Magnetization steps of spins 1 on a 15-site fragment of the body-centred cubic lattice

All 15 sites have spin s = 1. H = Σ J Sᵢ·Sⱼ over 28 bonds:
J = 1 on 1–3, 1–4, 2–3, 2–4, 3–6, 3–7, 3–9, 4–7, 4–8, 4–9, 5–10, 5–11, 6–10, 6–12, 7–10, 7–11, 7–12, 7–13, 8–11, 8–13, 9–12, 9–13, 10–14, 10–15, 11–14, 11–15, 12–15, 13–15
Bound the lowest energy E(S) of each total spin. With M the total Sᶻ, which M are provably the ground state's in H − hM?

Bounds on E(S) are rounded outwards (lower ones down, upper ones up), and the largest ε is rounded up. Gaps, steps and percentages come from the printed numbers.

The polarized state has E(15) = 28×1 = 28. A magnon Σ uᵢS⁻ᵢ lowers this by ε if εuᵢ = Σⱼ J sⱼ(uᵢ − uⱼ). Here Σⱼ J sⱼ is 2 on {1,2,5,14}, 5 on {3,4,10,11}, 3 on {6,8}, 6 on {7} and 4 on {9,12,13,15}, which leads to ε(ε − 2)²(ε − 5)²(ε² − 7ε + 9)(ε² − 12ε + 28)(ε³ − 11ε² + 32ε − 20)(ε³ − 12ε² + 44ε − 47) = 0. The largest ε is the top root of ε² − 12ε + 28, just under 8.8285. With each spin split into 2s spins 1/2, magnons are bosons whose hard cores and SᶻSᶻ repulsion (J > 0) only raise the energy, so E(15 − k) ≥ 28 − 8.8285k, and ε is the saturation field.

For S = 5, split H − 2.2M into solvable pieces and their symmetry images, whose minima add up to a lower bound. S(A) sums the spins on the sites A, and a ⊗ b → c gives the sizes of two spins and of their sum. M′ is a piece's own M:
  0.45 S₃·S(1,2) − 0.9M′ is least at 1 ⊗ 2 → 1: 0.45×(−3) − 0.9×1 = −2.25; likewise S₄·S(1,2), S₁₀·S(5,14) and S₁₁·S(5,14)
  0.05 S₃·S(1,6) − 0.1M′ is least at 1 ⊗ 2 → 1: 0.05×(−3) − 0.1×1 = −0.25 [8 images]
  0.4 S₃·S(1,2,6,7,9) is least at 1 ⊗ 5 → 4: 0.4×(−6) = −2.4; likewise S₄·S(1,2,7,8,9), S₁₀·S(5,6,7,14,15) and S₁₁·S(5,7,8,14,15)
  0.35 S₇·S(3,4,10,11,12,13) is least at 1 ⊗ 6 → 5: 0.35×(−7) = −2.45
  0.1 S₉·S(3,4,12,13) is least at 1 ⊗ 4 → 3: 0.1×(−5) = −0.5; likewise S₁₅·S(10,11,12,13)
  0.1 S(1,2)·S(3,4) − 0.2M′ is least at 2 ⊗ 2 → 1: 0.1×(−5) − 0.2×1 = −0.7; likewise S(5,14)·S(10,11)
  0.25 S(3,12)·S(6,7,9) − 0.5M′ is least at 2 ⊗ 3 → 1: 0.25×(−8) − 0.5×1 = −2.5; likewise S(4,13)·S(7,8,9), S(10,12)·S(6,7,15) and S(11,13)·S(7,8,15)
  0.25 S(3,12)·S(6,9) − 0.4M′ is least at 2 ⊗ 2 → 1: 0.25×(−5) − 0.4×1 = −1.65; likewise S(4,13)·S(8,9), S(6,15)·S(10,12) and S(8,15)·S(11,13)
  0.25 S(9,15)·S(12,13) − 0.2M′ is least at 2 ⊗ 2 → 0: 0.25×(−6) − 0.2×0 = −1.5
  0.15 S(12,13)·S(7,9,15) − 0.2M′ is least at 2 ⊗ 3 → 1: 0.15×(−8) − 0.2×1 = −1.4
Bonds in several pieces get their full J: 0.45 + 0.4 + 0.1 + 0.05 = 1 on 1–3; 0.4 + 2×0.25 + 2×0.05 = 1 on 3–6; 0.4 + 0.35 + 0.25 = 1 on 3–7; 0.4 + 2×0.25 + 0.1 = 1 on 3–9; 4×0.25 = 1 on 6–12; 0.35 + 2×0.25 + 0.15 = 1 on 7–12; 3×0.25 + 0.15 + 0.1 = 1 on 9–12 (and bonds equivalent by symmetry). The pieces' fields total 2×0.9 + 0.2 + 2×0.1 = 2.2 on 1, 2, 5, 14; 0.9 + 0.5 + 0.4 + 0.2 + 2×0.1 = 2.2 on 3, 4, 10, 11; 2×0.5 + 2×0.4 + 4×0.1 = 2.2 on 6, 8; 4×0.5 + 0.2 = 2.2 on 7; 2×0.5 + 2×0.4 + 2×0.2 = 2.2 on 9, 12, 13, 15. The sum is −4×2.25 − 8×0.25 − 4×2.4 − 2.45 − 2×0.5 − 2×0.7 − 4×2.5 − 4×1.65 − 1.5 − 1.4 = −44.95, so at M = S, E(S) ≥ −44.95 + 2.2S.

A moment bound minimizes ⟨H⟩ requiring only ⟨O†O⟩ ≥ 0 for spin polynomials O of a given degree, and that S² acts as S(S+1) in the moments used. From degree 2 it also uses two facts about a sector's lowest state: ⟨[H, Sᵢ·Sⱼ×Sₖ]⟩ = 0, and ⟨[O, [H, O]]⟩ ≥ 0 for O = Σ c Sᵢ·Sⱼ. At S = 5 the sizes are 29 (<0.1 s) and 977 (2 s) moments. Certified bounds on E(S), with the pieces retuned for each S:
S | multiplets | magnons ≥ | pieces ≥ | degree 1 ≥ | degree 2 ≥ | trial ≤
14 | 14 | 19.171 | 19.000 | −9.595 | 19.047 | 19.172
13 | 105 | 10.343 | 10.000 | −16.725 | 11.027 | 11.263
12 | 545 | 1.514 | 2.000 | −23.256 | 3.813 | 4.134
11 | 2170 | −7.314 | −5.600 | −29.202 | −2.704 | −2.327
10 | 6993 | −16.143 | −12.054 | −34.578 | −8.571 | −8.164
9 | 18,837 | −24.971 | −17.918 | −39.395 | −13.818 | −13.403
8 | 43,290 | −33.800 | −23.097 | −43.666 | −18.463 | −18.060
7 | 85,995 | −42.628 | −27.350 | −47.403 | −22.520 | −22.145
6 | 148,785 | −51.457 | −31.000 | −50.621 | −26.001 | −25.669
5 | 224,796 | −60.285 | −33.855 | −53.334 | −28.917 | −28.641
4 | 295,659 | −69.114 | −34.000 | −55.560 | −31.280 | −31.073
3 | 334,425 | −77.942 | −34.000 | −54.565 | −33.065 | −32.983
2 | 315,420 | −86.771 | −34.000 | −52.601 | −31.929 | −31.749
1 | 227,475 | −95.599 | −34.000 | −50.476 | −30.704 | −30.413
0 | 83,097 | −104.428 | −34.000 | −47.338 | −29.342 | −28.935

Relative to the spectrum's width, about 28 + 32.983 = 60.983, the worst gaps to the trial energies are 124% for magnons (at S = 0), 8.7% for pieces (at S = 6), 47% for degree 1 (at S = 14) and 0.68% for degree 2 (at S = 9).

M = S is lowest wherever its trial energy − hS is below the lower bound − hS′ of every other spin S′. That proves these steps below saturation:
  M = 3 between h = 0 and −31.28 + 32.983 = 1.703
  M = 4 between h = −31.073 + 33.065 = 1.992 and −28.917 + 31.073 = 2.156
  M = 5 between h = −28.641 + 31.28 = 2.639 and −26.001 + 28.641 = 2.64
  M = 12 between h = 4.134 + 2.704 = 6.838 and 11.027 − 4.134 = 6.893
  M = 13 between h = 11.263 − 3.813 = 7.45 and 19.171 − 11.263 = 7.908
  M = 14 between h = 19.172 − 11.027 = 8.145 and 28 − 19.172 = 8.828
The widest of these, at 1/5 of the full M, spans 19% of the saturation field. With the upper and lower bounds swapped, the same test shows that S = 0, 1 and 2 are never lowest at any h ≥ 0. The table leaves M = 6, 7, 8, 9, 10 and 11 undecided. The graph is bipartite, so Lieb–Mattis gives S = 3 at h = 0 without any numerics.